Sum-rule bounds on the Van Vleck susceptibility of nitrogen trifluoride

Nitrogen trifluoride, NF₃, has three equal bonds from N, spaced evenly about the z axis at the polar angle ∠FNz, one of them in the yz plane. It has N–F = 1.37 Å and ∠FNz = 64°. Ĥ is the Coulomb Hamiltonian of 8 electrons (26 more are frozen) in 8 orbitals: 5e⁴ 1a₂² 6a₁² of Hartree–Fock (RHF) in aug-cc-pVDZ, and the 4 virtual combinations spanning their coupled response to a magnetic field along z. Its rounded integrals define a finite-basis problem, not the continuum one. Energies are in Eh, with totals counted from E(RHF) = −352.588 Eh. The Fock levels are 5e −0.687 (99% on F), 1a₂ −0.685 (100% on F), 6a₁ −0.561 (53% on N), v₁ 0.798, v₂ 1.308 and v₃ 1.827. Percentages are uncertified weights of orbitals on sets of like atoms and, below, of vectors in excitations i → a of the RHF determinant (only the largest are listed).

ψ is the lowest of 900 ¹A′ states (in Cs). An excited state n, at ω above it, has strength s = |⟨n|L_z|ψ⟩|², with the electrons' angular momentum taken about the centre of nuclear charge. Bound ξ_zz = ½Σs/ω in atomic units, from the sums m_k = Σsωᵏ, which are expectation values in ψ, and a sharp floor under ω. Bounds are rounded outwards. Widths are taken from the printed bounds; other table entries, intermediate steps and diagnostics use unrounded values.

L_z takes ψ into 864 excited ¹A″ states, as 54% 5e → v₂, 33% 1a₂ → v₁ and 13% 6a₁ → v₃. The lowest (99.6% 1a₂ → v₁) has ω ≥ Δ = 1.145. Both ψ and Δ come from an untimed diagonalization, and are then verified. The sums are m₀ = 38.0933, m₁ = 58.4411, m₂ = 93.7716 and m₃ = 156.605. Putting every ω at Δ gives Unsöld's ξ_zz ≤ ½m₀/Δ = 19.047/1.145 ≈ 16.7. The mean is a₁ = m₁/m₀ = 1.5342, so by convexity ξ_zz ≥ 19.047/1.5342 ≈ 12.41. With the variance b₁² = m₂/m₀ − a₁² ≈ 0.1080, the worst case is a 2×2 matrix with elements a₁, b₁ and a* that has one level at Δ. That needs a* = 1.145 + 0.1080/(1.5342 − 1.145) ≈ 1.422, so ξ_zz ≤ 19.047/(1.5342 − 0.1080/1.422) ≈ 13.07. From m₃ the true element is a₂ ≈ 1.564, and 19.047/(1.5342 − 0.1080/1.564) ≈ 13.000 is a lower bound again. In general the sums through m_2k fix k Lanczos steps, and ξ_zz = ½m₀/(a₁ − b₁²/(a₂ − b₂²/…)). As the derivatives of 1/ω alternate in sign, this is too low when cut off after a_k (Gauss), and too high when closed by the a* that puts a pole at Δ (Radau):
k | a_k | b_k | a* | ξ_zz ≥ | ≤ | width/middle
1 | 1.534 | 0.3286 | 1.422 | 12.41 | 13.07 | 5.2%
2 | 1.564 | 0.3106 | 1.827 | 13.000 | 13.022 | 0.17%
3 | 1.948 | 0.5320 | 3.502 | 13.0202 | 13.0212 | 0.0077%

The 3 steps take 4 ms. At k = 2, Gauss puts the rounded strengths 19.91 at 1.220 and 18.19 at 1.878, and Radau 14.15 at 1.145, 19.07 at 1.677 and 4.88 at 2.103. The uncertified spectrum's main lines are 14.1 at 1.145 (99.6% 1a₂ → v₁), 18.1 at 1.663 (99.5% 5e → v₂) and 5.91 at 2.065 (99.7% 6a₁ → v₃). Radau's pole at Δ gives 47% of its bound, and the real level 47% of ξ_zz. The upper side has 2.3% of the unrounded slack.

For comparison, coupled Hartree–Fock with all electrons and all of aug-cc-pVDZ gives ξ_zz = 30.0 (uncertified).

Changing ∠FNz from 64°, with new orbitals:
∠FNz | Δ | m₀ | a₁ | b₁ | ξ_zz at k = 1 | at k = 3
55° | 1.111 | 33.50 | 1.538 | 0.372 | [10.88, 11.62] | [11.5540, 11.5549]
75° | 1.146 | 41.98 | 1.518 | 0.301 | [13.83, 14.46] | [14.4323, 14.4334]
85° | 1.132 | 44.29 | 1.488 | 0.295 | [14.88, 15.55] | [15.5381, 15.5389]

So ξ_zz rises at each step from 55° to 85°.